An infinite checkered ladder of TlP, with a cell of 9.8 bohr and model ions

The chain runs along x with period a = 9.8 bohr, and each cell holds Tl at (0, 2.45, 0), (1/2, −2.45, 0) and P at (0, −2.45, 0), (1/2, 2.45, 0), given as (x/a, y, z) with y and z in bohr. The atoms are clamped model ions, with Z = 3, r_c = 1.15 for Tl, and Z = 5, r_c = 0.9 for P. They repel as point charges, and attract an electron by −Z[erf(2r/r_c + 2) + erf(2r/r_c − 2)]/2r. Electrons, N = 16 per cell, move in all of three-dimensional space with kinetic energy p²/2 and repulsion 1/r (atomic units). Bound the ground-state energy per cell, e, in the limit of long periodic supercells. Then do the same for a second geometry (alternating linear chain), with N = 8. That chain runs along x with period a = 9.3 bohr, and each cell holds Tl at (0, 0, 0) and P at (1/2, 0, 0), given as (x/a, y, z) with y and z in bohr.

Bounds are rounded outwards (lower ones down, upper ones up). Gaps, percentages and bounds on energy differences come from the printed numbers.

From below. Replace the repulsion by erf(r/s)/r with s = 1.8, which is smaller and has a positive Fourier transform. Its energy then lies above its tangent at any reference charge (Onsager). Neutralize each ion by Gaussian clouds ∝ exp(−r²/w²), with the charges Tl 3 (w = 2.6); P 2.8 (w = 1.8) + 2.2 (w = 1.7). The electrons become independent, and a cloud of charge q adds q erf(r/√(w² + s²))/r to its ion's potential, which makes it short-ranged:

r | 0.5 | 1 | 2 | 3 | 5
Tl | 0.73 | −0.032 | −0.53 | −0.18 | −0.015
P | 1.2 | −0.99 | −0.65 | −0.15 | −0.0050

The constants per cell are −N/(s√π) = −5.015 for the electrons' self-energy, −11.678 for the clouds', and 1.072 from the leftover repulsions Σqq′ erfc(d/√(w² + w′² + s²))/d between sites at distance d. They come from these pairs, at unrounded d:

pair | d | number per cell | energy
Tl–P | 4.900 | 6 | 1.018
Tl–Tl | 6.930 | 2 | 0.043
P–P | 6.930 | 2 | 0.010
Tl–Tl | 9.800 | 2 | 0.001
others | – | – | 0.0001

Neumann walls can only lower the levels, so cut space at a centred tube of cross-section 17 × 12. Outside it the potential exceeds −0.0086, so nothing there lies below the Fermi level, −0.0990. Each screened ion's potential is negative from the walls on, so adding its mirror images lowers the potential inside and makes it periodic. Those bands are certified with 4509 cosine and plane waves, where a Schur complement for the others costs 0.0068, and on 15 k-points, where concavity in k costs 0.0037. With both allowances they sum to at least −4.230, and the occupied ones, with all but the farthest waves' part of that complement, are:

band | parity | near k = 0 | sampled range | electrons | energy
1 | even in z | −0.535 | −0.535 to −0.514 | 2 | −1.055
2 | even in z | −0.495 | −0.514 to −0.495 | 2 | −1.003
3 | even in z | −0.244 | −0.287 to −0.244 | 2 | −0.545
4 | even in z | −0.211 | −0.283 to −0.211 | 2 | −0.491
5 | even in z | −0.206 | −0.206 to −0.138 | 2 | −0.337
6 | even in z | −0.176 | −0.176 to −0.132 | 2 | −0.306
7 | odd in z | −0.151 | −0.151 to −0.118 | 2 | −0.278
8 | odd in z | −0.099 | −0.118 to −0.099 | 1.73 | −0.181
9 | even in z | −0.108 | −0.108 to −0.004 | 0.27 | −0.029
The energies total −4.225. Concavity, the farthest waves and rounding take off another 0.005.

From above. Take Bloch orbitals that vanish on the walls (3948 waves, periodic parts frozen around each of 5 k-points). Confining the electric field to the tube can only raise its energy (Thomson), which bounds the electrostatics by an Ewald sum over mirror images, whose cores only repel. The freezing damps exchange at separation r by no more than a factor 1 − (r/26)², and what lies beyond is negative and dropped.

trial state | kinetic | ions and Hartree ≤ | exchange ≤ | e ≤ | time
unpolarized | 5.467 | −17.547 | −3.826 | −15.90 | 6 s

The lower bound depends on the clouds as follows, each with its own s. The sums list the three constants in the order above, and gaps are relative to the trial state's exchange energy.

clouds | s | constants + bands | e ≥ | gap to −15.90, over 3.826 | time
points (w = 0) | 2.6 | −3.472 − 14.756 + 0.143 − 3.721 | −21.81 | 154% | 17 s
Tl 3 (w = 2.6); P 5 (w = 1.7) | 1.8 | −5.015 − 11.873 + 1.037 − 4.002 | −19.86 | 104% | 14 s
Tl 3 (w = 2.6); P 2.8 (w = 1.8) + 2.2 (w = 1.7) | 1.8 | −5.015 − 11.678 + 1.072 − 4.230 | −19.86 | 104% | 15 s

At fixed clouds, s trades two losses, measured here in the best trial state: the dropped repulsion erfc(r/s)/r, mirror images included, and the energy of the density's fluctuations about its mean.

s | dropped repulsion | fluctuations | constants + bands | e ≥
0.81 | 0.324 | 7.60 | −11.144 − 13.498 + 0.623 − 0.922 | −24.95
1.3 | 0.848 | 3.73 | −6.944 − 12.668 + 0.794 − 1.970 | −20.79
1.8 | 1.63 | 2.15 | −5.015 − 11.678 + 1.072 − 4.230 | −19.86
2.2 | 2.40 | 1.49 | −4.103 − 10.873 + 1.379 − 6.593 | −20.19
2.7 | 3.50 | 1.01 | −3.343 − 9.916 + 1.872 − 9.841 | −21.23

The walls can also be moved in. The spreads are the electrons' uncertified rms y and z.

tube | potential outside ≥ | e ≥ (Neumann) | spread | e ≤ (Dirichlet) | spread
12 × 7 | −0.35 | −21.84 | some at the floor | −15.19 | 2.71, 1.26
15 × 10 | −0.041 | −19.90 | 2.76, 1.52 | −15.84 | 2.83, 1.44
17 × 12 | −0.0086 | −19.86 | 2.73, 1.50 | −15.90 | 2.85, 1.49

So −19.86 ≤ e ≤ −15.90, a gap of 0.248 per electron. Per cell it is 104% of the trial exchange energy and 25% of the upper bound's size. Narrowing the tube to 12 × 7 costs 1.98 below and 0.71 above, and there the proved floor outside, which is not sharp, limits the Fermi level. At s = 1.8 the two losses make up 41.2% and 54.3% of the gap, and the band sum's allowances 0.3%, which leaves 4.2% for the rest.

The second chain. With s = 1.9 and the clouds Tl 3 (w = 2.7); P 5 (w = 1.7), the pair terms include 0.494 from 2 Tl–P at 4.650 and 0.002 from 1 Tl–Tl at 9.300. In a tube of 12 × 12, the floor outside is −0.0059 and the bands fill to −0.125:

band | parity | near k = 0 | sampled range | electrons | energy
1 | even in y, even in z | −0.532 | −0.532 to −0.526 | 2 | −1.058
2 | even in y, even in z | −0.244 | −0.312 to −0.244 | 2 | −0.564
3 | even in y, even in z | −0.157 | −0.157 to 0.012 | 0.54 | −0.080
4 | even in y, odd in z | −0.142 | −0.142 to −0.124 | 1.73 | −0.234
5 | odd in y, even in z | −0.142 | −0.142 to −0.124 | 1.73 | −0.234
The energies total −2.170. Concavity, the farthest waves and rounding take off another 0.002.

trial state | kinetic | ions and Hartree ≤ | exchange ≤ | e ≤ | time
unpolarized | 2.694 | −8.734 | −1.844 | −7.88 | 2 s

clouds | s | constants + bands | e ≥ | gap to −7.88, over 1.844 | time
points (w = 0) | 2.6 | −1.736 − 7.378 + 0.074 − 1.792 | −10.84 | 161% | 2 s
Tl 3 (w = 2.7); P 5 (w = 1.7) | 1.9 | −2.376 − 5.793 + 0.496 − 2.172 | −9.85 | 107% | 2 s
Tl 1.6 (w = 2.3) + 1.4 (w = 3.2); P 2.8 (w = 1.8) + 2.2 (w = 1.7) | 1.9 | −2.376 − 5.697 + 0.532 − 2.307 | −9.85 | 107% | 2 s

s | dropped repulsion | fluctuations | constants + bands | e ≥
0.85 | 0.170 | 3.61 | −5.310 − 6.829 + 0.300 − 0.455 | −12.30
1.3 | 0.399 | 1.92 | −3.472 − 6.420 + 0.364 − 0.908 | −10.44
1.9 | 0.835 | 1.02 | −2.376 − 5.793 + 0.496 − 2.172 | −9.85
2.4 | 1.28 | 0.674 | −1.881 − 5.278 + 0.646 − 3.597 | −10.11
2.8 | 1.66 | 0.507 | −1.612 − 4.894 + 0.789 − 4.800 | −10.52

tube | potential outside ≥ | e ≥ (Neumann) | spread | e ≤ (Dirichlet) | spread
7 × 7 | −0.19 | −10.23 | 1.52, 1.52 | −7.37 | 1.26, 1.26
10 × 10 | −0.025 | −9.88 | 1.53, 1.53 | −7.83 | 1.45, 1.45
12 × 12 | −0.0059 | −9.85 | 1.50, 1.50 | −7.88 | 1.51, 1.51

So −9.85 ≤ e ≤ −7.88, a gap of 0.246 per electron. Per formula unit (2 in the first cell and 1 in the second), the second energy minus the first lies between −1.90 and 2.05, though the upper bounds alone differ by 0.07.